Rydberg blockade on a 13-site patch of the kagome lattice, at detuning Δ = 1

13 atoms sit on a triangular grid of spacing 1 (dots are empty):
 .   .   1   2   .   .
   3   .   4   .   5
 6   7   8   9  10  11
   .  12   .  13   .
A radius of 1.3 blockades 18 pairs: 1–2, 1–4, 2–4, 3–6, 3–7, 4–8, 4–9, 5–10, 5–11, 6–7, 7–8, 7–12, 8–9, 8–12, 9–10, 9–13, 10–11, 10–13. No such pair may be doubly excited. In units of half the Rabi frequency, H = −Σ σˣᵢ − Δk on the allowed configurations, where k counts excited atoms and Δ = 1. Bound the lowest energy E₀.

Bounds, including those on Hψ/ψ, ⟨k⟩ and the cliques' levels, are rounded outwards (lower ones down, upper ones up). Widths come from the printed bounds.

Keeping the blockade only inside the cliques {1,2,4}, {3,6,7}, {5,10,11}, {8,12}, {9,13} enlarges the space, which can only lower the energy. Each clique is then a superatom whose drive grows as √size, with lowest level −(1 + √(1 + 4×3))/2 > −2.303 and −(1 + √(1 + 4×2))/2 = −2, so E₀ ≥ −3×2.303 − 2×2 = −10.909.

Off-diagonal elements are ≤ 0, so E₀ ≥ min Hψ/ψ for any ψ > 0 (Barta). The N(k) configurations with k excitations leave at most F(k) atoms free to be excited. Take ψ = 0.86ᵏ. Then Hψ/ψ (last column) is lowest for an excited set that leaves the most free:
k | N | such a set | its free atoms | F | −k/0.86 − k − 0.86F ≥
0 | 1 | {} | {1…13} | 13 | −11.18
1 | 13 | {1} | {3,5…13} | 10 | −10.77
2 | 60 | {3,12} | {1,2,4,5,9,10,11,13} | 8 | −11.21
3 | 120 | {1,3,12} | {5,9,10,11,13} | 5 | −10.79
4 | 100 | {3,5,12,13} | {1,2,4} | 3 | −11.24
5 | 28 | {1,3,5,8,13} | {} | 0 | −10.82
So this ψ gives E₀ ≥ −11.24. From above, ψ = 0.9ᵏ weights the rows by N×0.81ᵏ ≈ 1, 10.5, 39.4, 63.8, 43.0, 9.76. The unrounded weights give ⟨k⟩ ≥ 2.9949, so E₀ ≤ −(1 + 2/0.9)⟨k⟩ ≤ −9.65.

Now let ψ be any function of k. Barta gives E₀ ≥ −11.01 if every ratio r(k) = ψ(k+1)/ψ(k) has F(k)r(k) ≤ 11.01 − k − k/r(k−1). Rounding each down:
  r(0) = 11.01/13 → 0.846
  r(1) = (11.01 − 1 − 1/0.846)/10 → 0.882
  r(2) = (11.01 − 2 − 2/0.882)/8 → 0.842
  r(3) = (11.01 − 3 − 3/0.842)/5 → 0.889
  r(4) = (11.01 − 4 − 4/0.889)/3 → 0.836
and finally 11.01 − 5 − 5/0.836 ≈ 0.029 ≥ 0. This is a tridiagonal eigenproblem with squared off-diagonals (k+1)F(k) = 13, 20, 24, 20, 15. Rayleigh's upper bound replaces F(k) by its mean (k+1)N(k+1)/N(k), giving 13, 2²×60/13 ≈ 18.5, 3²×120/60 ≈ 18.0, 4²×100/120 ≈ 13.3, 5²×28/100 ≈ 7.00.

Or each excited atom brings its own factor:
atoms | neighbours | factor | true occupation ≈
1, 2 | 1: {2,4} | 0.83 | 0.28
3, 5, 6, 11 | 3: {6,7} | 0.94 | 0.32
12, 13 | 12: {7,8} | 1.03 | 0.49
4 | 4: {1,2,8,9} | 0.7 | 0.09
7, 10 | 7: {3,6,8,12} | 0.33 | 0.02
8, 9 | 8: {4,7,9,12} | 0.83 | 0.14
Of the 322 configurations, none is worse than the first of these three:
  {1,3,5,9,12} excited, none free: −5 − 2/0.83 − 2/0.94 − 1/1.03 ≥ −10.509
  {1,5,7,9} excited, none free: −4 − 2/0.83 − 1/0.94 − 1/0.33 ≥ −10.504
  none excited, all free: −4×0.83 − 4×0.94 − 0.7 − 2×0.33 − 2×1.03 ≥ −10.500
So E₀ ≥ −10.509, against −11.24 with one factor.

Barta's and Rayleigh's bounds, each optimized separately, with parameters counted after symmetry and widths relative to the 5.0473 that driving provably gains below −5:
  ψ(k), from the two tridiagonal eigenvalues (5 parameters): [−11.0031, −9.6774], 26%
  a factor per excited atom (6 parameters): [−10.5033, −10.0321], 9.3%
  × a function of k (10 parameters): [−10.3158, −10.0337], 5.6%
  × a factor per free atom (13 parameters): [−10.0977, −10.0465], 1.0%
  × pair factors at distance 2 in the blockade graph (17 parameters): [−10.0875, −10.0466], 0.81%
  eigenvector (all 322 configurations): [−10.0474, −10.0473]

Elsewhere ψ(k) gives [−2.82, −2.72] at Δ = −4, [−8.07, −7.12] at Δ = 0, [−14.63, −13.11] at Δ = 2 and [−100.75, −100.34] at Δ = 20. For large Δ the ends approach −5Δ − 15/Δ and −5Δ − 7.00/Δ.